Ground-state phase diagram of the Ising model on the fluorite lattice

The infinite fluorite lattice has sites (0,0,0) of type A and (1,1,−1), (1,1,1) of type B, repeated with periods (2,2,0), (2,0,2) and (0,2,2), with metric R² = x² + y² + z². Each site has a spin σ = ±1, and H = Σ J σᵢσⱼ, counting each pair once, with couplings labelled by symmetry class.

class | R² | example | pairs per site
1 | 3 | (0,0,0) to (1,1,1), A–B | 8/3
3 | 8 | (−1,−1,1) to (1,1,1), B–B | 4
3′ | 8 | (0,0,0) to (2,2,0), A–A | 2

Bound the ground-state energy per site, E₀, for all real J₁, J₃ and J₃′.

With spatial averages C = ⟨σᵢσⱼ⟩, the energy per site is E = (8/3)J₁C₁ + 4J₃C₃ + 2J₃′C₃′. An inequality that holds in every state of a small cluster can be averaged over all the cluster's symmetry images. That makes it a linear constraint on these moments in any configuration, periodic or not. Below, a, b, c, … are the values on a cluster's sites, in order, and brackets give the classes of their pairs.

On the triangle a (0,0,0), b (2,2,0), c (1,1,1) [ac, bc in class 1; ab in 3′], ⟨(a+b−c)²⟩ = 3 − 4C₁ + 2C₃′ ≥ 1, as the sum is odd, so L₁ = 1 − 2C₁ + C₃′ ≥ 0.
On the triangle a (0,0,0), b (−1,−1,1), c (1,1,1) [ab, ac in 1; bc in 3], (b+c−a)² ≥ 1 gives L₂ = 1 − 2C₁ + C₃ ≥ 0.
On the sites of L₁, (a+b+c)² ≥ 1 gives L₃ = 1 + 2C₁ + C₃′ ≥ 0.
On the sites of L₂, (a+b+c)² ≥ 1 gives L₄ = 1 + 2C₁ + C₃ ≥ 0.
On the centred tetrahedron a (0,0,0), b (2,2,0), c (1,1,1), d (2,0,2), e (0,2,2) [ac, bc, cd, ce in 1; ab, ad, ae, bd, be, de in 3′], ⟨(a+b−c+d+e)²⟩ = 5 − 8C₁ + 12C₃′ ≥ 1, so L₅ = 1 − 2C₁ + 3C₃′ ≥ 0.
On the centred tetrahedron a (−1,−1,−1), b (1,1,−1), c (0,0,0), d (1,−1,1), e (−1,1,1) [ac, bc, cd, ce in 1; ab, ad, ae, bd, be, de in 3], ⟨(a+b−c+d+e)²⟩ = 5 − 8C₁ + 12C₃ ≥ 1, so L₆ = 1 − 2C₁ + 3C₃ ≥ 0.
On the sites of L₅, ⟨(a+b+c+d+e)²⟩ = 5 + 8C₁ + 12C₃′ ≥ 1, so L₇ = 1 + 2C₁ + 3C₃′ ≥ 0.
On the sites of L₆, ⟨(a+b+c+d+e)²⟩ = 5 + 8C₁ + 12C₃ ≥ 1, so L₈ = 1 + 2C₁ + 3C₃ ≥ 0.

These, with the obvious 1 − C₃ ≥ 0 and 1 − C₃′ ≥ 0, enclose a polytope with 11 vertices. As E is linear, its least value at a vertex bounds E₀ from below.

vertex | k with Lₖ = 0 | C₁ | C₃ | C₃′ | E
I | 1, 2 | 1 | 1 | 1 | (8J₁ + 12J₃ + 6J₃′)/3
II | 3, 4 | −1 | 1 | 1 | (12J₃ + 6J₃′ − 8J₁)/3
III | 1, 2, 5, 6 | 1/2 | 0 | 0 | 4J₁/3
IV | 5, 7 | 0 | 1 | −1/3 | (12J₃ − 2J₃′)/3
V | 6, 8 | 0 | −1/3 | 1 | (6J₃′ − 4J₃)/3
VI | 5, 6, 7, 8 | 0 | −1/3 | −1/3 | (−4J₃ − 2J₃′)/3
VII | 3, 4, 7, 8 | −1/2 | 0 | 0 | −4J₁/3
VIII | 1, 5 | 1/2 | 1 | 0 | (4J₁ + 12J₃)/3
IX | 2, 6 | 1/2 | 0 | 1 | (4J₁ + 6J₃′)/3
X | 3, 7 | −1/2 | 1 | 0 | (12J₃ − 4J₁)/3
XI | 4, 8 | −1/2 | 0 | 1 | (6J₃′ − 4J₁)/3

Periodic structures realize these:
I: σ = +1 everywhere.
II: σ = +1 on type A and σ = −1 on type B.
III: σ = −1 only where x + y − z ≡ 0, 1, 7 mod 8 (6-site cell).
IV: σ = +1 only where y ≡ 0 mod 4 (6-site cell).
V: σ = +1 only at (1,1,1), (1,3,1), with periods (2,0,2), (2,0,−2), (0,4,0) (6-site cell).
VI: σ = −1 only where y ≡ 0, 1 mod 4 (6-site cell).
VII: σ = −1 only where x + y − z ≡ 0, 3, 5 mod 8 (6-site cell).
VIII: σ = −1 only at (0,0,0), with periods (4,0,0), (0,4,0), (0,0,4) (12-site cell).
IX: σ = +1 only at (1,1,1), (3,3,3), with periods (4,0,0), (0,4,0), (0,0,4) (12-site cell).
X: σ = −1 only at (0,0,0), (2,2,0), (2,0,2), with periods (4,0,0), (0,4,0), (0,0,4) (12-site cell).
XI: σ = −1 only at (1,1,1), (3,1,1), (3,3,1), (1,1,3), (3,1,3), (3,3,3), with periods (4,0,0), (0,4,0), (0,0,4) (12-site cell).

As all 11 are realized, the bound is always exact. A realized vertex is a ground state wherever no adjacent vertex (in brackets) is lower, for example:
V: J₃′ ≤ 0 (VI), J₁ + J₃ ≥ 0 (IX), J₃ ≥ J₁ (XI).
VI: 2J₁ + 2J₃ + J₃′ ≥ 0 (III), J₃ ≥ 0 (IV), J₃′ ≥ 0 (V), 2J₃ + J₃′ ≥ 2J₁ (VII).
VII: 6J₃ + 3J₃′ ≥ 2J₁ (II), 2J₁ ≥ 2J₃ + J₃′ (VI), J₃ ≥ 0 (X), J₃′ ≥ 0 (XI).
VIII: 2J₁ + 3J₃′ ≥ 0 (I), J₃ ≤ 0 (III), 2J₁ + J₃′ ≤ 0 (IV).
IX: J₁ + 3J₃ ≥ 0 (I), J₃′ ≤ 0 (III), J₁ + J₃ ≤ 0 (V).
X: 3J₃′ ≥ 2J₁ (II), 2J₁ ≥ J₃′ (IV), J₃ ≤ 0 (VII).
XI: 3J₃ ≥ J₁ (II), J₁ ≥ J₃ (V), J₃′ ≤ 0 (VII).

The last table starts from the box in which each moment has its own range, and admits the Lₖ by cluster size. It counts the region's vertices and those that a structure realizes. The searches whose results were kept took 0.04 s, with candidate clusters and inequalities already listed.

inequalities | vertices | realized | relative volume
none | 8 | 2 | 4.70
up to 3 sites | 5 | 2 | 1.57
up to 5 sites | 11 | 11 | 1.00